3-state Potts model on the half-garnet lattice, with J₁, J₂ and J₃

The infinite half-garnet lattice has sites (3,0,−2), (2,1,0), (−2,3,0), (0,2,1), (1,0,2), (0,−2,3), repeated with periods (4,4,4), (4,−4,4) and (−4,4,4), with metric R² = x² + y² + z². Each site has one of 3 colours s, and H = Σ J δ(sᵢ, sⱼ), counting each pair once, with couplings labelled by symmetry class.

class | R² | example | pairs per site
1 | 6 | (2,1,0) to (0,2,1) | 2
2 | 20 | (2,1,0) to (−2,3,0) | 2
3 | 22 | (−2,3,0) to (1,0,2) | 2

Bound the ground-state energy per site, E₀, for (J₁, J₂, J₃) = (2, 1, 2), (−3, 1, 1) and (3, 3, −2).

With spatial averages P = ⟨δ(sᵢ, sⱼ)⟩, the energy per site is E = 2J₁P₁ + 2J₂P₂ + 2J₃P₃. An inequality that holds in every state of a small cluster can be averaged over all the cluster's symmetry images. That makes it a linear constraint on these moments in any configuration, periodic or not. Below, a, b, c, … are the values on a cluster's sites, in order, and brackets give the classes of their pairs. Each step adds a constraint that the last optimum violates, and minimizes E again. The steps were picked from a wider search, with the final certificate known.

For (2, 1, 2), E = 4P₁ + 2P₂ + 4P₃. Term by term, E ≥ 0 at the moments (P₁, P₂, P₃) = (0, 0, 0).
On the tetrahedron a (2,1,0), b (−2,3,0), c (1,0,2), d (−1,4,2) [ac, bd in class 1; ab, cd in 2; ad, bc in 3], unit weights give ⟨Σ N²⟩ = 4 + 4P₁ + 4P₂ + 4P₃ ≥ 4+1+1, or L₁ = −1 + 2P₁ + 2P₂ + 2P₃ ≥ 0. Here N is the total weight of the sites of one colour, and 3 integers with a given sum have the least Σ N² when as equal as possible. It was −1 at the last optimum; now linear programming gives E ≥ 1 at (0, 1/2, 0).
On the tetrahedron a (2,1,0), b (−2,3,0), c (0,2,1), d (1,0,2) [ac, ad, bc, cd in 1; ab in 2; bd in 3], unit weights give ⟨Σ N²⟩ = 4 + 8P₁ + 2P₂ + 2P₃ ≥ 4+1+1, or L₂ = −1 + 4P₁ + P₂ + P₃ ≥ 0. It was −1/2; now E ≥ 4/3 at (1/6, 1/3, 0).
On a (3,0,−2), b (4,2,−1), c (2,1,0), d (0,2,1), e (1,0,2) [ab, ac, bc, cd, ce, de in 1; ae, bd in 2; ad, be in 3], unit weights give ⟨Σ N²⟩ = 5 + 12P₁ + 4P₂ + 4P₃ ≥ 4+4+1, or L₃ = −1 + 3P₁ + P₂ + P₃ ≥ 0. It was −1/6; now E ≥ 3/2 at (1/4, 1/4, 0).
The certificate is E − 3/2 = (1/2)L₁ + L₃ + 2P₃, in which no term is negative. From above, a search of periodic cells suggests colour 1 where 5x − y − 4z ≡ 1, 3, 5, 7, 14, 18 mod 24; colour 2 for 2, 9, 11, 13, 15, 22; otherwise colour 3 (18-site cell). Per cell 9 of 36, 9 of 36 and 0 of 36 pairs are alike, which matches the optimum, so E₀ = 3/2.
Relative to the ordering energy (a uniformly random configuration’s energy minus this one’s), 10/3 − 3/2 = 11/6, the gap went 82%, 27%, 9.1%, 0, and dropping one constraint reopens it to 9.1% (L₁) or 9.1% (L₃). For general couplings the multipliers are (3J₂ − J₁)/2 on L₁, J₁ − J₂ on L₃ and 2J₃ − 2J₂ on P₃. Varying J₂ alone, the proof holds for 2/3 ≤ J₂ ≤ 2. Below 2/3 the structure is beaten by colour 1 where x ≡ 0 mod 4; colour 2 for 1, 3; otherwise colour 3 (6-site cell), with moments (0, 1, 0). Above 2 it is beaten by colour 1 where 3x + y ≡ 1, 6 mod 8; colour 2 for 2, 5; otherwise colour 3 (6-site cell), with moments (1/4, 0, 1/4).

For (−3, 1, 1), E = −6P₁ + 2P₂ + 2P₃. With L₁ to L₃, E ≥ −6 at (1, 0, 0).
On (3,0,−2), (2,1,0), (0,2,1) [ab, bc in 1; ac in 3], weights 1, −1, 1 give ⟨Σ N²⟩ = 3 − 4P₁ + 2P₃ ≥ 1, or L₄ = 1 − 2P₁ + P₃ ≥ 0. It was −1; now E ≥ −4 at (1, 0, 1).
On (2,1,0), (−2,3,0), (0,2,1) [ac, bc in 1; ab in 2], weights 1, 1, −1 give ⟨Σ N²⟩ = 3 − 4P₁ + 2P₂ ≥ 1, or L₅ = 1 − 2P₁ + P₂ ≥ 0. It was −1; now E ≥ −3 at (1/2, 0, 0).
The certificate is E + 3 = 2L₄ + L₅ + P₂. Take colour 1 where 3x + 4z ≡ 0, 1, 5, 10, 12, 14, 19, 23 mod 24; colour 2 for 2, 4, 6, 11, 15, 16, 17, 21; otherwise colour 3 (36-site cell). Per cell 36 of 72, 0 of 72 and 0 of 72 pairs are alike, which matches the optimum, so E₀ = −3.
Relative to the ordering energy, −2/3 + 3 = 7/3, the gap went 129%, 43%, 0, and dropping one constraint reopens it to 43% (L₄) or 43% (L₅). For general couplings the multipliers are 2J₃ on L₄, −J₁ − 2J₃ on L₅ and J₁ + 2J₂ + 2J₃ on P₂. Varying J₃ alone, the proof holds for 1/2 ≤ J₃ ≤ 3/2. Below 1/2 the structure is beaten by colour 1 everywhere, with moments (1, 1, 1).

For (3, 3, −2), E = 6P₁ + 6P₂ − 4P₃. With L₁ to L₅, E ≥ −4 at (0, 0, 1).
On a (2,−1,4), b (0,2,1), c (3,0,−2), d (6,3,0), e (9,0,2), f (6,−3,4) [fa in 2; ab, bc, cd, de, ef in 3], one of a = b, b = c, c = d, d = e, e = f, f ≠ a must fail. Their failure rates obey 5(1 − P₃) + (P₂) ≥ 1, or L₆ = 4 + P₂ − 5P₃ ≥ 0. It was −1; now E ≥ −14/5 at (1/15, 0, 4/5).
On a (−4,−2,−3), b (−3,−4,−2), c (−5,0,−2), d (−4,2,−1), e (−2,−5,0), f (−2,3,0), g (0,2,1), k (−1,−4,2), l (1,0,2), m (0,−2,3), with [ab] for δ(a, b), add these lines, whose means follow the arrows:
  [ac] + [be] + [df] + [ek] + [fg] + [lm] → 6P₁
  [ad] + [bc] + [bk] + [dg] + [gm] + [kl] → 6P₂
  −([ae] + [cf] + [em] + [fl]) → −4P₃
Over 3¹⁰ states the least sum is −2, so L₇ = 1 + 3P₁ + 3P₂ − 2P₃ ≥ 0. It was −2/5; now E ≥ −2 at (0, 1/5, 4/5).
The certificate is E + 2 = 2L₇. Take colour 1 at (1,0,−14), (−1,4,−6), (−4,−2,−3), (4,−2,−3), (3,0,−2), (−12,2,−1), (−6,1,0), (6,3,0), (0,2,1), (−1,4,2), (2,−1,4), (5,4,6), (4,2,7), (1,0,10), (0,−2,11), (2,1,16); colour 2 at (0,−2,−13), (0,2,−7), (2,−1,−4), (−2,5,−4), (−5,0,−2), (4,2,−1), (−14,1,0), (−2,3,0), (1,0,2), (7,4,2), (−2,5,4), (4,−2,5), (2,1,8), (6,3,8), (2,−1,12), (1,0,18); otherwise colour 3, with periods (0,8,0), (8,0,−8), (12,4,20) (48-site cell). Per cell 8 of 96, 8 of 96 and 64 of 96 pairs are alike, and the moments are (1/12, 1/12, 2/3), so −2 ≤ E₀ ≤ −5/3. The gap, 2·(1/6) = 1/3, comes from L₇ = 1/6. The search did not close it.
Relative to the ordering energy, 8/3 + 5/3 = 13/3, the gap went 54%, 26%, 7.7%, and dropping one constraint widens it to 26% (L₇). The simpler choice of colour 1 at (2,−1,−4), (−3,4,−2), (4,2,−1), (−2,−5,0), (−6,1,0), (0,2,1), (7,4,2), (0,−2,3), (−2,5,4), (4,6,5), (3,0,6), (1,0,10); colour 2 at (0,−2,−5), (−5,0,−2), (3,0,−2), (−2,3,0), (6,3,0), (0,−6,1), (1,0,2), (0,6,3), (−2,−3,4), (4,−2,5), (5,4,6), (2,1,8); otherwise colour 3, with periods (8,0,−8), (0,8,−8), (8,8,8) (36-site cell) has moments (0, 1/4, 3/4), so the certificate's nonzero term is L₇ = 1/4, and it lies 2·(1/4) = 1/2 above the lower bound.

The searches whose results were kept took 0.6 s.